Relaxation rate of a birth–death process with cooperatively repressed production

A count n = 0, 1, 2, … rises by one at rate b(n) = 0.5n + 100/(n² + 4) (division + cooperatively repressed production) and falls by one at rate d(n) = 2 min(n, 2) + 2 max(n − 2, 0) (service + impatience). Bound the generator's gap Δ, with no cut-off on n.

Bounds are rounded outwards (lower ones down, upper ones up), and the constant B in Hardy's inequality is rounded up. Percentages come from the printed bounds.

For any observable f, the differences f(n+1) − f(n) decay under a tridiagonal matrix whose row n is −d(n), a(n) = b(n) + d(n+1), −b(n+1). Constants drop out, so its lowest level is Δ. A positive trial vector with successive ratios v(n) gives Chen's Barta-type bound Δ ≥ inf κ(n), κ = a(n) − d(n)/v(n−1) − b(n+1)v(n).
With v = 1, κ = (3n⁴ + 6n³ + 27n² + 424n + 260)/[2(n² + 2n + 5)(n² + 4)] for n ≥ 2, and runs 6.5, 9, 82/13, 109/26, 177/58, 71/29, …. Its infimum is the limit n → ∞, so Δ ≥ 3/2.
With v = 7/6, κ = (17n⁵ + 153n⁴ + 391n³ − 193n² + 18092n + 5180)/[84(n² + 2n + 5)(n² + 4)] for n ≥ 2, and runs 37/12, 197/28, 5.3471, 3.8828, 3.2032, 2.9602, 2.9297, 3.0044, 3.1338, …. Its least value is at n = 6, so Δ ≥ 2.92.

From π(n+1)/π(n) = b(n)/d(n+1), the equilibrium π runs 0.0017, 0.0210, 0.1078, 0.2426, 0.2788, 0.1951, 0.0967, 0.0380, 0.0128, 0.0039, …, with median 4. Hardy's inequality gives Δ ≥ 1/(4B), where B is the largest product of a tail's probability and the resistance Σ1/(πb) between it and the median. From the unrounded π, the largest on each side are 0.3732 × 0.4484 for n ≤ 3 and 0.1529 × 1.374 for n ≥ 6. So Δ ≥ 1/(4 × 0.211) ≥ 1.18.

To force κ ≥ x, take p(n) = b(n+1)v(n) from the pivots p(n) = a(n) − x − b(n)d(n)/p(n−1). Long values of b, d and a are shown to five digits, but used unrounded:
n | b | d | a | p at x = 3.39, rounded down | at 3.4, up
0 | 25 | 0 | 27 | 23.61 | 23.6
1 | 20.5 | 2 | 24.5 | 19.37 | 19.37
2 | 13.5 | 4 | 19.5 | 13.32 | 13.32
3 | 239/26 | 6 | 447/26 | 9.661 | 9.652
4 | 7 | 8 | 17 | 7.813 | 7.799
5 | 345/58 | 10 | 1041/58 | 6.944 | 6.922
6 | 5.5 | 12 | 19.5 | 6.605 | 6.566
7 | 571/106 | 14 | 2267/106 | 6.578 | 6.502
8 | 93/17 | 16 | 399/17 | 6.774 | 6.609
9 | 193/34 | 18 | 873/34 | 7.202 | 6.817
10 | 155/26 | 20 | 727/26 | – | 7.072
11 | 6.3 | 22 | 30.3 | – | 7.302
12 | 247/37 | 24 | 1209/37 | – | 7.335
13 | 2449/346 | 26 | 35.078 | – | 6.589
14 | 7.5 | 28 | 37.5 | – | 2.229
15 | 3635/458 | 30 | 39.937 | – | −70.28
As p(9) ≥ (6/5)b(10), continue with v = 6/5. Then κ(10 + j) − 3.39 ≥ (70j⁵ + 3043j⁴ + 51156j³ + 398067j² + 1343164j + 1345000)/[300(j² + 20j + 104)(j² + 22j + 125)] ≥ 0, so Δ ≥ 3.39. The pivot −70.28 shows that a finite block has a level at or below 3.4, so Δ ≤ 3.4.

The same two tests, with x optimized:
pivots kept | tail v | Δ ≥ | Δ ≤ | width over the best upper bound | seconds
3 | 13/10 | 3.10 | 13.2 | 297% | 0.1
5 | 4/3 | 3.11 | 6.34 | 95% | 0.2
8 | 11/9 | 3.378 | 3.79 | 12% | 0.2
10 | 7/6 | 3.3960 | 3.478 | 2.4% | 0.1
13 | 9/8 | 3.39830 | 3.4035 | 0.15% | 0.1
15 | 11/10 | 3.39841 | 3.39905 | 0.019% | 0.2
18 | 11/10 | 3.39841 | 3.39844 | <0.001% | 0.2

So 3.39841 ≤ Δ ≤ 3.39844, a width of under 0.001% of the upper bound. Hardy reaches 35% of that bound, and v = 7/6 reaches 86%. The test function n has ⟨b⟩/Var n ≈ 8.11/2.17, about 1.10 times that bound (uncertified).